Li₄He¹³⁺ as an even chain of five: a lower bound from the local energy, built term by term

An electron moves around these fixed nuclei, with positions (x, y, z) in bohr:
  1: charge 2 at (0, 0, −2.79)
  2: charge 3 at (0, 0, −1.59)
  3: charge 3 at (0, 0, −0.39)
  4: charge 3 at (0, 0, 0.81)
  5: charge 3 at (0, 0, 2.01)
E is the ground-state energy. In atomic units, without the constant repulsion between the nuclei, H = −∇²/2 + V, where V is the sum over the nuclei of −(charge)/(distance from the nucleus). Write Δ for ∇².
A variational calculation with many Gaussians gives E ≈ −11.93 (computed). The task is to prove a lower bound without a basis set.

Terms that are alike share a coefficient, and are written as sums:
  Σ is over all the nuclei
  Σ_A is over nucleus 1
  Σ_B is over nucleus 2
  Σ_C is over nucleus 3
  Σ_D is over nucleus 4
  Σ_F is over nucleus 5
  Σ_K is over the pair (1, 2), 1.2 apart
  Σ_L is over the pair (2, 3), 1.2 apart
  Σ_M is over the pair (3, 4), 1.2 apart
  Σ_N is over the pair (4, 5), 1.2 apart
Inside a sum, a is the electron's distance from the first nucleus and b from the second. So |∇a| = 1 and Δa = 2/a, and c = ∇a·∇b is the cosine of the angle between the directions to the two nuclei. Also r² = x² + y² + z².

The local energy of φ = exp(−S) is
  W = Hφ/φ = V + ΔS/2 − |∇S|²/2.
For any state ψ, integration by parts gives ⟨ψ|H − W|ψ⟩ = ∫|∇ψ − ψ∇φ/φ|²/2 ≥ 0, so E ≥ inf W (Barta's inequality). Here S must be finite inside the region. It may have cusps, but no kink across a surface, which would add a delta function to W. W is concave in the coefficients of S, so optimizing them is a convex problem with one constraint for each configuration, and only a few constraints are active. Adding a multiple of f to S changes W at the rate Δf/2 − ∇S·∇f. It can raise the best bound by at most its coefficient times the sum of these rates, weighted by the active constraints' Lagrange multipliers. Limits are for ε → 0⁺. Where W diverges, the constraint is that its leading coefficient is not negative, and the rates are those of that coefficient. The rates use the printed coefficients. Multipliers and optimized values are only computed. The multipliers add up to 1, apart from those where W diverges, and negligible ones are left out. “Proved” means that W ≥ the bound was verified for all configurations by interval arithmetic on boxes, with 1/r as a coordinate far away, and with each pole bounded through its coefficient. Proved bounds are rounded down, and the gaps and their percentages come from the bounds and E as printed.

Start with S = α Σ_A(a) + β Σ_B(a) + γ Σ_C(a) + δ Σ_D(a) + η Σ_F(a), a product of orbitals on all the nuclei. W's poles at the nuclei must not be negative, so α ≥ 2, β ≥ 3, γ ≥ 3, δ ≥ 3 and η ≥ 3. But far away all the ∇a are parallel, so |∇S|² tends to at least 196, and the best bound is only −98. S needs each cusp only near its own nucleus.

Each new term comes from a scan of simple ones, with additive constants sized from the variational calculation. Every candidate in turn is added, with all the coefficients roughly optimized, and one is picked by how close its bound comes to the computed E, with a penalty for a long formula. The other candidates shown are sampled afterwards, favouring those that gain, but leaving out any that beat it or nearly tie. Pairs of the candidates shown are tried too, though some may be skipped. A pair is kept only if it looks clearly better than those tried that include the term picked and have no tiny coefficient. The search also tries dropping a term that it added earlier. These tries are reported only when they are adopted.

Round 1. About 440 candidates are tried for a term ζf, including these:
  f = ln(Σ_A(exp(−4a)) + Σ_B(exp(−4a)) + 1.5 Σ_C(exp(−4a)) + Σ_D(exp(−4a)) + Σ_F(exp(−4a))).
  f = ln(Σ_A(exp(−4a)) + Σ_B(exp(−4a)) + 0.7 Σ_C(exp(−4a)) + Σ_D(exp(−4a)) + Σ_F(exp(−4a))).
  f = Σ_L((a − b)³), Δf = Σ_L(−6a²/b + 30a + 6b²/a − 30b − 12ac + 12bc).
  f = Σ_L((a − b)⁴), Δf = Σ_L(8(a − b)³/a − 8(a − b)³/b + 24(1 − c)(a − b)²).
  f = ln(Σ(exp(−2.5a))), for which, with m for the sum, ∇m = Σ((−2.5 exp(−2.5a))∇a), Δm = Σ((6.25 − 5/a) exp(−2.5a)) and Δf = Δm/m − |∇m|²/m².
  f = Σ_N(ln(0.5 + (a − b)²)), Δf = Σ_N(4(a − b)/(a(0.5 + (a − b)²)) − 4(a − b)/(b(0.5 + (a − b)²)) + 4(1 − c)/(0.5 + (a − b)²) + 8(a − b)²(c − 1)/(0.5 + (a − b)²)²).
  f = Σ_K(ln(0.5 + (a − b)²)), Δf = Σ_K(4(a − b)/(a(0.5 + (a − b)²)) − 4(a − b)/(b(0.5 + (a − b)²)) + 4(1 − c)/(0.5 + (a − b)²) + 8(a − b)²(c − 1)/(0.5 + (a − b)²)²).
With all the coefficients optimized again:
  f | best ζ | bound
  ln(Σ_A(exp(−4a)) + Σ_B(exp(−4a)) + 1.5 Σ_C(exp(−4a)) + Σ_D(exp(−4a)) + Σ_F(exp(−4a))) | −0.68 | −13.3
  ln(Σ_A(exp(−4a)) + Σ_B(exp(−4a)) + 0.7 Σ_C(exp(−4a)) + Σ_D(exp(−4a)) + Σ_F(exp(−4a))) | −0.68 | −13.4
  Σ_L((a − b)³) | no gain (meaning under about 1% of what is left to gain)
  Σ_L((a − b)⁴) | −0.37 | −48.4
  ln(Σ(exp(−2.5a))) | −1.3 | −12.4
  Σ_N(ln(0.5 + (a − b)²)) | −1.2 | −65.0
  Σ_K(ln(0.5 + (a − b)²)) | −0.81 | −75.1
Keep ln(Σ(exp(−2.5a))), so that S = α Σ_A(a) + β Σ_B(a) + γ Σ_C(a) + δ Σ_D(a) + η Σ_F(a) + ζ ln(Σ(exp(−2.5a))).
With ζ = −1.26, η = 0.4, δ = 0.16, γ = 0.15, β = 0.2 and α = 0.3, E ≥ −12.36 is proved, which leaves a gap of 0.43 to the computed E.
At the optimum, the active constraints are:
  (1) (0.33, 0, −0.41), 0.33 from nucleus 3: multiplier 0.941
  (2) (0, 0, 0.95), 0.14 from nucleus 4: multiplier 0.05
  (3) (0, 0, 2.53), 0.52 from nucleus 5: multiplier 0.009
  (4) (ε, 0, −0.39), on nucleus 3: εW → γ − 2.26ζ − 3 (to three digits), multiplier 0.18

Round 2. About 420 candidates are tried for a term κf, including these:
  f = Σ_D(ln(1 + a)), Δf = Σ_D(2/(a(1 + a)) − 1/(1 + a)²).
  f = Σ_N(ln(a² + b²)), Δf = Σ_N(12/(a² + b²) − 4a²/(a² + b²)² − 4b²/(a² + b²)² − 8abc/(a² + b²)²).
  f = ln(Σ_A(exp(−2.5a)) + Σ_B(exp(−2.5a)) + 0.5 Σ_C(exp(−2.5a)) + Σ_D(exp(−2.5a)) + Σ_F(exp(−2.5a))).
  f = ln(Σ_A(exp(−3a)) + Σ_B(exp(−3a)) + 2 Σ_C(exp(−3a)) + Σ_D(exp(−3a)) + Σ_F(exp(−3a))).
  f = ln(Σ_A(exp(−6a)) + Σ_B(exp(−6a)) + 30 Σ_C(exp(−6a)) + Σ_D(exp(−6a)) + Σ_F(exp(−6a))).
  f = 1/Σ(1/(2 + a)), for which, with m for the sum, ∇m = Σ((−1/(2 + a)²)∇a), Δm = Σ(2/(2 + a)³ − 2/(a(2 + a)²)) and Δf = 2|∇m|²/m³ − Δm/m².
With all the coefficients optimized again:
  f | rates at (1), (2), (3), (4) | weighted sum | best κ | bound
  Σ_D(ln(1 + a)) | −0.189, 3.24, −1.46, 0 | −0.029 | −0.92 | −12.34
  Σ_N(ln(a² + b²)) | −0.416, 8.80, −5.15, 0 | 0.0022 | no gain
  ln(Σ_A(exp(−2.5a)) + Σ_B(exp(−2.5a)) + 0.5 Σ_C(exp(−2.5a)) + Σ_D(exp(−2.5a)) + Σ_F(exp(−2.5a))) | 1.3, −8.9, 6.3, −2.1 | 0.46 | 0.44 | −12.20
  ln(Σ_A(exp(−3a)) + Σ_B(exp(−3a)) + 2 Σ_C(exp(−3a)) + Σ_D(exp(−3a)) + Σ_F(exp(−3a))) | 0.56, −10, 7.4, −2.9 | −0.43 | −0.40 | −12.17
  ln(Σ_A(exp(−6a)) + Σ_B(exp(−6a)) + 30 Σ_C(exp(−6a)) + Σ_D(exp(−6a)) + Σ_F(exp(−6a))) | 0.34, −24, 15, −6.0 | −1.8 | −0.054 | −12.25
  1/Σ(1/(2 + a)) | −0.059, 0.35, −0.75, 0.10 | −0.027 | −3.7 | −12.30
Keep ln(Σ_A(exp(−3a)) + Σ_B(exp(−3a)) + 2 Σ_C(exp(−3a)) + Σ_D(exp(−3a)) + Σ_F(exp(−3a))), so that S = α Σ_A(a) + β Σ_B(a) + γ Σ_C(a) + δ Σ_D(a) + η Σ_F(a) + ζ ln(Σ(exp(−2.5a))) + κ ln(Σ_A(exp(−3a)) + Σ_B(exp(−3a)) + 2 Σ_C(exp(−3a)) + Σ_D(exp(−3a)) + Σ_F(exp(−3a))).
With κ = −0.4, ζ = −0.77, η = 0.44, δ = 0.15, γ = 0.091, β = 0.22 and α = 0.3, E ≥ −12.19 is proved, which leaves a gap of 0.26.
At the optimum, the active constraints are:
  (1) (0.4, 0, −0.54), 0.43 from nucleus 3: multiplier 0.47
  (2) (0.22, 0, 0.3), 0.56 from nucleus 4: multiplier 0.29
  (3) (0.29, 0, 0.96), 0.33 from nucleus 4: multiplier 0.16
  (4) (0, 0, 0.94), 0.13 from nucleus 4: multiplier 0.05
  (5) (0, 0, 2.56), 0.55 from nucleus 5: multiplier 0.03
  (6) (ε, 0, −0.39), on nucleus 3: εW → γ − 2.26ζ − 2.92κ − 3 (to three digits), multiplier 0.39

Round 3. About 410 candidates are tried for a term νf, including these:
  f = ln(30 Σ_A(exp(−4a)) + Σ_B(exp(−4a)) + Σ_C(exp(−4a)) + Σ_D(exp(−4a)) + Σ_F(exp(−4a))).
  f = Σ_A(a²/(1 + a)), Δf = Σ_A(6/(1 + a) − 6a/(1 + a)² + 2a²/(1 + a)³).
  f = ln(Σ_A(exp(−3a)) + Σ_B(exp(−3a)) + Σ_C(exp(−3a)) + 0.5 Σ_D(exp(−3a)) + Σ_F(exp(−3a))).
  f = Σ_M(b/(0.5 + a)), Δf = Σ_M(2/(b(0.5 + a)) − 2b/(a(0.5 + a)²) − 2c/(0.5 + a)² + 2b/(0.5 + a)³).
  f = Σ_K(ab/(a + b)), Δf = Σ_K(2a/(b(a + b)) + 2b/(a(a + b)) + 2c/(a + b) − 2a(2 + c)/(a + b)² − 2b(2 + c)/(a + b)² + 4ab(1 + c)/(a + b)³).
One more from the sample is left out, because its weighted sum of rates is unreliable.
With all the coefficients optimized again:
  f | rates at (1), (2), (3), (4), (5), (6) | weighted sum | best ν | bound
  ln(30 Σ_A(exp(−4a)) + Σ_B(exp(−4a)) + Σ_C(exp(−4a)) + Σ_D(exp(−4a)) + Σ_F(exp(−4a))) | 3.7, 1.8, 0.63, −18, 10, −3.9 | 0.24 | 0.018 | −12.169
  Σ_A(a²/(1 + a)) | 0.726, 0.418, −1.19, −2.60, −4.03, 0 | 0.021 | no gain
  ln(Σ_A(exp(−3a)) + Σ_B(exp(−3a)) + Σ_C(exp(−3a)) + 0.5 Σ_D(exp(−3a)) + Σ_F(exp(−3a))) | 2.7, 0.59, 1.2, −11, 7.6, −2.9 | 0.18 | 0.61 | −12.110
  Σ_M(b/(0.5 + a)) | 1.2, 1.3, −0.014, 2.4, −0.54, −4.8 | −0.83 | −0.016 | −12.161
  Σ_K(ab/(a + b)) | 0.338, 0.271, −0.646, −1.38, −2.09, 0 | 0.0024 | no gain
Keep ln(Σ_A(exp(−3a)) + Σ_B(exp(−3a)) + Σ_C(exp(−3a)) + 0.5 Σ_D(exp(−3a)) + Σ_F(exp(−3a))), so that S = α Σ_A(a) + β Σ_B(a) + γ Σ_C(a) + δ Σ_D(a) + η Σ_F(a) + ζ ln(Σ(exp(−2.5a))) + κ ln(Σ_A(exp(−3a)) + Σ_B(exp(−3a)) + 2 Σ_C(exp(−3a)) + Σ_D(exp(−3a)) + Σ_F(exp(−3a))) + ν ln(Σ_A(exp(−3a)) + Σ_B(exp(−3a)) + Σ_C(exp(−3a)) + 0.5 Σ_D(exp(−3a)) + Σ_F(exp(−3a))).
With ν = 0.6, κ = −0.9, ζ = −0.89, η = 0.45, δ = 0.12, γ = 0.087, β = 0.23 and α = 0.31, E ≥ −12.116 is proved, which leaves a gap of 0.19.
At the optimum, the active constraints are:
  (1) (0.48, 0, −0.32), 0.49 from nucleus 3: multiplier 0.51
  (2) (0.14, 0, 0.26), 0.57 from nucleus 4: multiplier 0.31
  (3) (0.49, 0, 1.21), 0.63 from nucleus 4: multiplier 0.1
  (4) (0, 0, −1.72), 0.13 from nucleus 2: multiplier 0.07
  (5) (0, 0, 2.55), 0.54 from nucleus 5: multiplier 0.01
  (6) (ε, 0, −0.39), on nucleus 3: εW → γ − 2.26ζ − 2.92κ − 2.88ν − 3 (to three digits), multiplier 0.49

Round 4. About 410 candidates are tried for a term τf, including these:
  f = Σ_B(ln(0.05 + a²)), Δf = Σ_B(6/(0.05 + a²) − 4a²/(0.05 + a²)²).
  f = Σ_K((a − b)²/(a + b)²), Δf = Σ_K(4(a − b)/(a(a + b)²) − 4(a − b)/(b(a + b)²) + 4(1 − c)/(a + b)² − 4(a − b)²/(a(a + b)³) − 4(a − b)²/(b(a + b)³) + 12(1 + c)(a − b)²/(a + b)⁴).
  f = ln(Σ_A(exp(−3a)) + Σ_B(exp(−3a)) + 10 Σ_C(exp(−3a)) + Σ_D(exp(−3a)) + Σ_F(exp(−3a))).
  f = Σ_N(a/(a + b)), Δf = Σ_N(2/(a(a + b)) − 2(2 + c)/(a + b)² − 2a/(b(a + b)²) + 4a(1 + c)/(a + b)³).
One more from the sample is left out, because its weighted sum of rates is unreliable.
With all the coefficients optimized again:
  f | rates at (1), (2), (3), (4), (5), (6) | weighted sum | best τ | bound
  Σ_B(ln(0.05 + a²)) | −1.3, 0.24, −1.2, 25, −2.0, 0 | 1.0 | 0.012 | −12.100
  Σ_K((a − b)²/(a + b)²) | 0.14, −0.0080, 0.034, −6.4, 0.028, 0 | −0.38 | −0.059 | −12.097
  ln(Σ_A(exp(−3a)) + Σ_B(exp(−3a)) + 10 Σ_C(exp(−3a)) + Σ_D(exp(−3a)) + Σ_F(exp(−3a))) | 3.3, −2.3, 4.8, −8.3, 7.5, −3.0 | −0.53 | −0.076 | −12.074
  Σ_N(a/(a + b)) | −0.087, 0.26, −0.80, −0.089, 0.64, 0 | −0.044 | −0.13 | −12.106
Keep ln(Σ_A(exp(−3a)) + Σ_B(exp(−3a)) + 10 Σ_C(exp(−3a)) + Σ_D(exp(−3a)) + Σ_F(exp(−3a))), so that S = α Σ_A(a) + β Σ_B(a) + γ Σ_C(a) + δ Σ_D(a) + η Σ_F(a) + ζ ln(Σ(exp(−2.5a))) + κ ln(Σ_A(exp(−3a)) + Σ_B(exp(−3a)) + 2 Σ_C(exp(−3a)) + Σ_D(exp(−3a)) + Σ_F(exp(−3a))) + ν ln(Σ_A(exp(−3a)) + Σ_B(exp(−3a)) + Σ_C(exp(−3a)) + 0.5 Σ_D(exp(−3a)) + Σ_F(exp(−3a))) + τ ln(Σ_A(exp(−3a)) + Σ_B(exp(−3a)) + 10 Σ_C(exp(−3a)) + Σ_D(exp(−3a)) + Σ_F(exp(−3a))).
With τ = −0.08, ν = 0.56, κ = −0.83, ζ = −0.847, η = 0.46, δ = 0.1071, γ = 0.034, β = 0.23 and α = 0.297, E ≥ −12.078 is proved, which leaves a gap of 0.15.

So far, S = 0.297 Σ_A(a) + 0.23 Σ_B(a) + 0.034 Σ_C(a) + 0.1071 Σ_D(a) + 0.46 Σ_F(a) − 0.847 ln(Σ(exp(−2.5a))) − 0.83 ln(Σ_A(exp(−3a)) + Σ_B(exp(−3a)) + 2 Σ_C(exp(−3a)) + Σ_D(exp(−3a)) + Σ_F(exp(−3a))) + 0.56 ln(Σ_A(exp(−3a)) + Σ_B(exp(−3a)) + Σ_C(exp(−3a)) + 0.5 Σ_D(exp(−3a)) + Σ_F(exp(−3a))) − 0.08 ln(Σ_A(exp(−3a)) + Σ_B(exp(−3a)) + 10 Σ_C(exp(−3a)) + Σ_D(exp(−3a)) + Σ_F(exp(−3a)))
gives E ≥ −12.078. The gap is 1.2% of the binding energy, −E.

The search went further. Those steps are left out, as each gained little or was not proved, but they did lead to a better bound. The best one proved is E ≥ −12.038, which leaves a gap of 0.11, and comes from
  S = 0.242 Σ_A(a) + 0.388 Σ_B(a) + 0.024 Σ_C(a) + 0.088 Σ_D(a) + 0.47 Σ_F(a) − 0.8 ln(Σ_A(exp(−3a)) + Σ_B(exp(−3a)) + 2 Σ_C(exp(−3a)) + Σ_D(exp(−3a)) + Σ_F(exp(−3a))) + 0.57 ln(Σ_A(exp(−3a)) + Σ_B(exp(−3a)) + Σ_C(exp(−3a)) + 0.5 Σ_D(exp(−3a)) + Σ_F(exp(−3a))) − 0.067 ln(Σ_A(exp(−3a)) + Σ_B(exp(−3a)) + 10 Σ_C(exp(−3a)) + Σ_D(exp(−3a)) + Σ_F(exp(−3a))) + 0.009 ln(Σ(1/(0.1 + a²))) − 0.92 ln(0.1 Σ_A(exp(−2.5a)) + Σ_B(exp(−2.5a)) + Σ_C(exp(−2.5a)) + Σ_D(exp(−2.5a)) + Σ_F(exp(−2.5a))) − 0.13 Σ_K(ln(0.5 + ab)).